12 repelling beads joined by 13 springs into two beads bridged by strands of 4, 4 and 5 springs

Classical beads a to l move in a plane. Each of the springs ab, ah, al, bc, cd, de, ef, ei, fg, gh, ij, jk, kl has the energy r²/2, and each of the 66 pairs of beads adds 1/r, r being their distance. Springs can cross. Enclose the lowest energy E₀.

Bounds are rounded outwards (lower ones down, upper ones up), the best c down, and energies in other dimensions up. Unless stated otherwise, gaps come from the printed bounds.

For any w > 0, 1/r ≥ m(w) − wr²/2 with m = (3/2)w^(1/3), and equality at w = 1/r³. Giving each pair a weight w leaves Σ m(w) plus a quadratic form in the positions, with the matrix Ω = L − L(w), where L is the springs' graph Laplacian and L(w) that of the weights. So Ω ⪰ 0 proves E₀ ≥ Σ m(w).

Equal weights. The degrees are 3, 2, 2, 2, 3, 2, 2, 2, 2, 2, 2, 2, and det(λ − L) = λ(λ − 2)²(λ − 3)(λ² − 5λ + 2)(λ² − 4λ + 2)²(λ² − 6λ + 7). Its lowest nonzero root, 0.4384, must cover the eigenvalue 12w of L(w), so w = 0.03653 (rounded down) and E₀ ≥ 32.84.

Paths. There are 13, 16, 19, 18 pairs at graph distances D = 1, 2, 3, 4. Try w = c/D³. By Cauchy–Schwarz a pair's r² is at most D times the sum of r² along a shortest path, so it loads each spring there by c/D², shared equally among such paths. The loads, divided by c, are
al ei: 1 + 3/4 + 5/9 + 7/16 = 2.7431
ab ah de ef: 1 + 3/4 + 5/9 + 5/16 = 2.6181
ij kl: 1 + 2/4 + 4/9 + 6/16 = 2.3194
bc cd fg gh: 1 + 2/4 + 4/9 + 5/16 = 2.2569
jk: 1 + 2/4 + 3/9 + 6/16 = 2.2083
Loads up to 1 keep Ω ⪰ 0, so c ≈ 0.3646. The unrounded c gives m ≈ 1.0716, 0.5358, 0.3572, 0.2679 and E₀ ≥ 34.11. Testing Ω directly allows c = 0.4802, for 37.39.

Free weights. E is convex in the Gram matrix of the beads, so its minimum in 11 dimensions is easy to find, and its unrounded distances give the best w, here rounded down.
pairs | D | r | w | m | r in 2D
ab ah de ef | 1 | 1.464 | 0.318 | 1.0238 | 0.99–1.68
al ei | 1 | 1.504 | 0.293 | 0.9963 | 1.67
bc cd fg gh | 1 | 1.356 | 0.401 | 1.1061 | 1.14–1.54
ij kl | 1 | 1.377 | 0.382 | 1.0884 | 1.52
jk | 1 | 1.343 | 0.412 | 1.1162 | 1.49
ac ag ce eg | 2 | 2.590 | 0.0575 | 0.5790 | 2.12–2.98
ak ej | 2 | 2.701 | 0.0507 | 0.5552 | 2.97
bd fh | 2 | 2.438 | 0.069 | 0.6152 | 2.27–2.88
bh df | 2 | 2.371 | 0.075 | 0.6326 | 1.69
bl di fi hl | 2 | 2.565 | 0.0592 | 0.5846 | 1.72–3.23
ik jl | 2 | 2.493 | 0.0645 | 0.6016 | 2.83
ad af be eh | 3 | 3.199 | 0.0305 | 0.4687 | 3.25–3.87
aj ek | 3 | 3.428 | 0.0248 | 0.4374 | 3.89
bg cf ch dg | 3 | 3.137 | 0.0323 | 0.4777 | 2.24–2.50
bk dj fj hk | 3 | 3.504 | 0.0232 | 0.4278 | 2.55–4.24
ci cl gi gl | 3 | 3.459 | 0.0241 | 0.4333 | 2.42–4.22
il | 3 | 3.215 | 0.03 | 0.4661 | 3.82
ae | 4 | 3.318 | 0.0273 | 0.4517 | 4.23
ai el | 4 | 3.596 | 0.0215 | 0.4171 | 4.35
bf dh | 4 | 3.400 | 0.0254 | 0.4409 | 3.06
bi dl fl hi | 4 | 3.797 | 0.0182 | 0.3946 | 3.41–4.63
bj dk fk hj | 4 | 3.944 | 0.0163 | 0.3803 | 3.15–4.72
cg | 4 | 3.377 | 0.0259 | 0.4438 | 2.28
cj ck gj gk | 4 | 4.002 | 0.0155 | 0.3740 | 2.57–4.80
Ω has the diagonal 1.771, 0.932, 0.913, 0.932, 1.771, 0.932, 0.913, 0.932, 1.006, 0.956, 0.956, 1.006, and exact elimination finds only the positive pivots 1.77, 0.669, 0.414, 0.242, 0.409, 0.536, 0.268, 0.009, 0.141, 0.02, 0.009. So E₀ ≥ 39.04. Weights of 14 digits (<0.01 s) give 39.06, and with the best of 150 descents in 2D,
39.06 ≤ E₀ ≤ 41.12.

Relative to the upper bound, the gap is 20% with equal weights, 17% with paths, 9.1% with the best c and 5.0% with free weights. The relaxed optimum spans 3 dimensions (numerically), with Σx² = 20.8, 17.5, 11.3 along its principal axes. The trial has Σx² = 27.4, 24.1. Of the gap, from unrounded values, 10.2% is the quadratic form Ω, and the tangents lose 89.8%, led by the rows of ab (16.0%), bl (11.5%) and cj (7.7%). The best energies found in 1D (55.84) and in 3D (39.07) obey the same bound.